The vorticity at which a superconducting disc nucleates in a non-uniform field

The linearized Ginzburg–Landau operator H = (−i∇ − A)² acts on the continuum disc r < 1, with ∂ψ/∂r = 0 at r = 1. The field is B = 4 + 8r², so A_φ = 2r + 2r³. Which angular factor e^(imφ) has the lowest level E, and what is E?

Bounds are rounded outwards (lower ones down, upper ones up). Gaps come from the printed numbers.

The enclosed flux is Φ = 2r² + 2r⁴ quanta, and sector m has the potential (m − Φ)²/r². Since 0 ≤ Φ ≤ 4, any m < 0 or m > 4 has a higher potential everywhere than the nearer of those two, and can't be lowest. Put x = r² and write the radial function as r^|m| f(x). For f > 0 obeying the boundary conditions, a sector's lowest level lies within the range of Hf/f (Barta). When its numerator and denominator are expanded in x^j(1 − x)^(n − j), with n the larger degree, Hf/f is a weighted mean of the ratios of their coefficients. Numerical solutions suggest separating the sectors at 4.

m = 1: Hf = −4x f″ − 8f′ − (4 − 8x² − 4x³)f, with f′(1) = −½f(1).
  f = 80 − 78x + 24x² + 13x³ − 10x⁴ + 3x⁵, f′ = −78 + 48x + 39x² − 40x³ + 15x⁴,
  Hf/f = (304 − 264x − 80x² + 444x³ − 440x⁴ + 188x⁵ − 28x⁶ − 16x⁷ + 12x⁸)/(80 − 78x + 24x² + 13x³ − 10x⁴ + 3x⁵).
The ratios are 304/80 ≈ 3.80, 2168/562 ≈ 3.86, 6584/1718 ≈ 3.83, 11444/2999 ≈ 3.82, 12620/3285 ≈ 3.84, 9052/2323 ≈ 3.90, 4104/1041 ≈ 3.94, 1056/272 ≈ 3.88, 120/32 ≈ 3.75, all below 4.

m = 0: Hf = −4x f″ − 4f′ + (4x + 8x² + 4x³)f, with f′(1) = 0.
  f = 12 − 15x + 10x² − 3x³ + x⁴, f′ = −15 + 20x − 9x² + 4x³,
  Hf/f = (60 − 112x + 144x² − 96x³ + 8x⁴ + 20x⁵ − 4x⁶ + 4x⁷)/(12 − 15x + 10x² − 3x³ + x⁴).
The ratios are 60/12 ≈ 5.00, 308/69 ≈ 4.46, 732/172 ≈ 4.26, 1044/242 ≈ 4.31, 924/209 ≈ 4.42, 488/112 ≈ 4.36, 144/35 ≈ 4.11, 24/5 ≈ 4.80, all above 4.

m = 2: Hf = −4x f″ − 12f′ − (8 + 4x − 8x² − 4x³)f, with f′(1) = −f(1).
  f = 221 − 222x + 54x² + 39x³ − 25x⁴ + 5x⁵, f′ = −222 + 108x + 117x² − 100x³ + 25x⁴,
  Hf/f = (896 − 836x − 116x² + 980x³ − 1112x⁴ + 588x⁵ − 64x⁶ − 60x⁷ + 20x⁸)/(221 − 222x + 54x² + 39x³ − 25x⁴ + 5x⁵).
The ratios are 896/221 ≈ 4.05, 6332/1546 ≈ 4.10, 19120/4688 ≈ 4.08, 32904/8077 ≈ 4.07, 35508/8680 ≈ 4.09, 24536/5981 ≈ 4.10, 10620/2591 ≈ 4.10, 2648/648 ≈ 4.09, 296/72 ≈ 4.11, all above 4.

m = 3: Hf = −4x f″ − 16f′ − (12 + 8x − 8x² − 4x³)f, with f′(1) = −(3/2)f(1).
  f = 15 − 16x + 5x², f′ = −16 + 10x,
  Hf/f = (76 − 128x + 188x² − 108x³ − 24x⁴ + 20x⁵)/(15 − 16x + 5x²).
The ratios are 76/15 ≈ 5.07, 252/59 ≈ 4.27, 436/91 ≈ 4.79, 448/69 ≈ 6.49, 192/26 ≈ 7.38, 24/4 ≈ 6.00, all above 4.

m = 4: Hf = −4x f″ − 20f′ − (16 + 12x − 8x² − 4x³)f, with f′(1) = −2f(1).
  f = 5 − 6x + 2x², f′ = −6 + 4x,
  Hf/f = (40 − 60x + 80x² − 52x³ − 8x⁴ + 8x⁵)/(5 − 6x + 2x²).
The ratios are 40/5 ≈ 8.00, 140/19 ≈ 7.37, 240/28 ≈ 8.57, 228/20 ≈ 11.40, 88/7 ≈ 12.57, 8/1 ≈ 8.00, all above 4.

So the ground state has m = 1. Polynomials fitted to flatten Hf/f about the numerical energies, checked exactly, for it and for m = 2, which lies about 0.243 higher:
degree | E ≥ | E ≤ | m = 2 level ≥ | ≤ | E's gap/splitting | seconds
3 | 3.78 | 3.94 | 3.86 | 4.34 | 0.66 | 0.01
4 | 3.803 | 3.899 | 4.050 | 4.135 | 0.40 | 0.01
6 | 3.84916 | 3.84938 | 4.0920 | 4.0932 | 9.1e-4 | 0.02
8 | 3.849258 | 3.849280 | 4.092571 | 4.092586 | 9.1e-5 | 0.03
11 | 3.849268577 | 3.849268598 | 4.092578436 | 4.092578447 | 8.6e-8 | 0.05

The candidate sectors' lowest levels are about 4.550 (m = 0), 3.8493 (m = 1), 4.0926 (m = 2), 6.041 (m = 3) and 9.930 (m = 4). The commutator bound H ≥ B would claim 4, which is false here: it omits a boundary term.

The lowest sector as B is scaled:
factor | m | lower | upper
0.3 | 0 | 0.5007 | 0.5008
0.55 | 0 | 1.6093 | 1.6094
0.85 | 1 | 2.9978 | 2.9979
1 | 1 | 3.8492 | 3.8493
1.1 | 2 | 4.4031 | 4.4032